Moment hierarchy for the spin-1/2 Heisenberg model on the bilayer anisotropic triangular lattice, J = (0.5, 1, 0.3)

Spins 1/2 sit on the infinite bilayer anisotropic triangular lattice. Its 2D cell has two sites (A1, A2), and A1(0,1) is A1 shifted by (0,1) cells. Each cell's seven bonds form three symmetry classes:
class 1, J₁ = 0.5: A1–A1(0,1), A1–A1(1,−1), A2–A2(0,1), A2–A2(1,−1) (in a layer, making separate nets)
class 2, J₂ = 1: A1–A1(1,0), A2–A2(1,0) (in a layer, making chains)
class 3, J₃ = 0.3: A1–A2 (rungs, making dimers)
H = Σ J Sᵢ·Sⱼ counts each bond once, with ħ = 1. Bound the ground-state energy per site, e.

Bounds and proved ranges are rounded outwards (lower ends down, upper ends up). Gaps and percentages come from the printed numbers.

Let c₁, c₂, c₃ be the means of ⟨S·S⟩ over each class. Then e = c₁ + c₂ + 0.15 c₃. Squares give a first bound. Their four-spin terms cancel by S×S = iS, and an unbonded pair is given its extreme S·S.
Let S be A1's spin, and L₁ the sum over A1(0,1), A1(0,−1), A1(1,−1), A1(−1,1), L₂ the sum over A1(1,0), A1(−1,0) and L₃ the spin of A2. For U = −2.28 S − 0.18 L₁ − 0.5 L₂ − 0.13 L₃ + iS×(0.35 L₁ + L₂ + 0.26 L₃) and V = 1.14 + S·(0.35 L₁ + L₂ + 0.26 L₃),
  0 ≤ U†·U + V² = 5.1984 + 2.9663 S·L₁ + 7.12 S·L₂ + 2.236 S·L₃ + 0.124275 L₁² + 0.705 L₁·L₂ + 0.1833 L₁·L₃ + L₂² + 0.52 L₂·L₃ + 0.0676 L₃².
On average S·L₁ = 4c₁, S·L₂ = 2c₂, S·L₃ = c₃, L₁² ≤ 5 + 4c₂, L₁·L₂ ≤ 1 + 4c₁, L₁·L₃ ≤ 1, L₂² ≤ 2, L₂·L₃ ≤ 0.5 and L₃² = 0.75, so 14.6852 c₁ + 14.7371 c₂ + 2.236 c₃ ≥ −9.018775.
Multiplying by 0.06786 gives e ≥ −0.61202 + R, with the remainder R = 0.00347 c₁ − 0.00006 c₂ − 0.00174 c₃ (rounded away from zero). Since c₁ ≥ −3/4, c₂ ≤ 1/4 and c₃ ≤ 1/4, R ≥ −0.00306. So e ≥ −0.6151.

Any state bounds e from above. These repeat a unit along the given cell vectors, perhaps with commuting or disjoint gates on top, so that interval arithmetic can evaluate them on the infinite lattice.
optimized unit | repeated by | e ≤
14 unentangled spins | (3,1) (1,−2) | −0.3183
14 spins with 49 commuting gates exp(−iθSᶻSᶻ), one a bond, in local axes | (3,1) (1,−2) | −0.4397
two 9-site clusters | (3,−3) (1,2) | −0.4246
one 14-site cluster joined by two 4-site and two 3-site gates | (3,1) (1,−2) | −0.4548

The matrix ⟨P†Q⟩ over any list of operators is positive semidefinite in every state. A ground state averaged over symmetries keeps its energy, so entries can be equated under translations and 8 point operations, and many vanish or coincide by spin symmetries and time reversal. Optimizing over the remaining entries, or moments, is a semidefinite program, whose dual certificate is verified in interval arithmetic. The list is centred on A1, with 1 included, and reach is the sum of an operator's sites' distances from the centre, in bonds. For example, with A1, A1(0,1), A1(1,0) as sites 0 to 2, the matrix's real part, summed over components, includes
P \ Q | S₀ | S₁ | S₂ | iS₀×S₁ | iS₀×S₂
S₀ | 3/4 | c₁ | c₂ | −c₁ | −c₂
S₁ | c₁ | 3/4 | c₁ | c₁ | 0
S₂ | c₂ | c₁ | 3/4 | 0 | c₂
iS₀×S₁ | −c₁ | c₁ | 0 | 3/8 − (1/2)c₁ | (1/2)c₁
iS₀×S₂ | −c₂ | 0 | c₂ | (1/2)c₁ | 3/8 − (1/2)c₂

rung | operators added (how many) | moments | e ≥ | relative gap to −0.4548 | uncertified c₁, c₂, c₃ | seconds
1 | Sᵢ to reach 1 (8) | 9 | −0.9563 | 110% | −0.19, −0.66, −0.75 | <0.1
2 | Sᵢ to reach 3 (56) | 63 | −0.9563 | 110% | −0.19, −0.66, −0.75 | <0.1
3 | Sᵢ·Sⱼ on bonds to reach 4 (61) | 196 | −0.6774 | 49% | −0.13, −0.49, −0.37 | 0.1
4 | Sᵢ×Sⱼ on bonds to reach 4 (61) | 450 | −0.5248 | 15% | −0.06, −0.44, −0.19 | 0.3
5 | rank-2 SᵢSⱼ on bonds to reach 4 (61) | 450 | −0.5248 | 15% | −0.06, −0.44, −0.19 | 0.3
6 | products of spins two steps apart to reach 2 (99) | 1084 | −0.5183 | 14% | −0.06, −0.43, −0.19 | 1
7 | three-spin products to reach 2 (84) | 1296 | −0.5117 | 13% | −0.06, −0.43, −0.21 | 2
8 | Sᵢ to reach 4 (98); Sᵢ·Sⱼ on bonds to reach 6 (151); Sᵢ×Sⱼ on bonds to reach 6 (151); rank-2 SᵢSⱼ on bonds to reach 6 (151); three-spin products to reach 3 (228) | 4211 | −0.5014 | 10% | −0.05, −0.42, −0.21 | 32
Rank 2 is the symmetric traceless part of the tensor product, and pairs two steps apart get all three products. Three-spin products live on connected triples, as Sᵢ(Sⱼ·Sₖ) and Sᵢ·(Sⱼ×Sₖ). The levels of a three-arm star require 2c₂ + c₃ ≥ −1.25, but rungs 1, 2 and 3 have −2.07, −2.07 and −1.35. Rung 4 has −1.07.

Starting from rung 7's −0.5117, each group of operators is either dropped or extended by one shell, and the extensions' gains were used to choose rung 8:
operators | e ≥ if dropped | next reach (how many) | moments | e ≥ if extended
Sᵢ | −0.5250 | 4 (98) | 1898 | −0.5101
Sᵢ·Sⱼ on bonds | −0.5120 | 5 (121) | 1626 | −0.5103
Sᵢ×Sⱼ on bonds | −0.5229 | 5 (121) | 1952 | −0.5052
rank-2 SᵢSⱼ on bonds | −0.5117 | 5 (121) | 2282 | −0.5117
products of spins two steps apart | −0.5169 | 3 (207) | 2022 | −0.5107
three-spin products | −0.5183 | 3 (228) | 2061 | −0.5047
Dropping Sᵢ costs most, 0.0133 or 23% of that rung's gap. Of the extensions that were run, that of three-spin products gains most, 0.007 or 12% of that rung's gap. Adding Sᵢ·Sⱼ on bonds gained 0.2789 at first, but only 0.0003 of that is lost by dropping them now.

Rung 8 raises the −0.6151 worked out above to −0.5014, with a separate certificate that isn't printed. So −0.5014 ≤ e ≤ −0.4548, which is 0.1365 to 0.1831 below the unentangled state's −0.3183. Diagonalizing 18 sites with periods (3,−3) (1,2) gives an uncertified −0.4934. Minimizing and maximizing a mean under rung 7 and e ≤ −0.4548 bounds it too.
symmetry-averaged mean | rung 8, uncertified | best trial state | proved range
c₁ | −0.052 | −0.051 | −0.171 to 0.025
c₂ | −0.419 | −0.374 | −0.468 to −0.246
c₃ | −0.205 | −0.195 | −0.476 to 0.172
S·S on A1–A2(1,0) (2 steps) | 0.154 | not run | −0.200 to 0.245
S·S on A1–A2(0,1) (2 steps) | 0.026 | not run | −0.087 to 0.115
S·S on A1–A2(1,1) (3 steps) | −0.064 | not run | −0.289 to 0.203
S·S on A1–A2(1,−2) (3 steps) | −0.110 | not run | not run
S·S on A1–A2(2,1) (4 steps) | 0.100 | not run | not run

At other values of the spin S, rung 7 and a state with commuting gates, its repeating unit and angles chosen afresh for each row, give these bounds, beside the rung's uncertified means, all divided by S²:
S | e/S² ≥ | e/S² ≤ | relative gap | c₁ | c₂ | c₃ | S·S on A1–A2(1,0)
1 | −1.6336 | −1.4973 | 9.1% | −0.23 | −1.27 | −0.91 | 0.74
3/2 | −1.5032 | −1.4191 | 5.9% | −0.24 | −1.12 | −0.96 | 0.80
2 | −1.4416 | −1.3773 | 4.7% | −0.24 | −1.05 | −0.98 | 0.82
5/2 | −1.4059 | −1.3592 | 3.4% | −0.24 | −1.02 | −0.98 | 0.83
3 | −1.3827 | −1.3446 | 2.8% | −0.24 | −0.99 | −0.99 | 0.84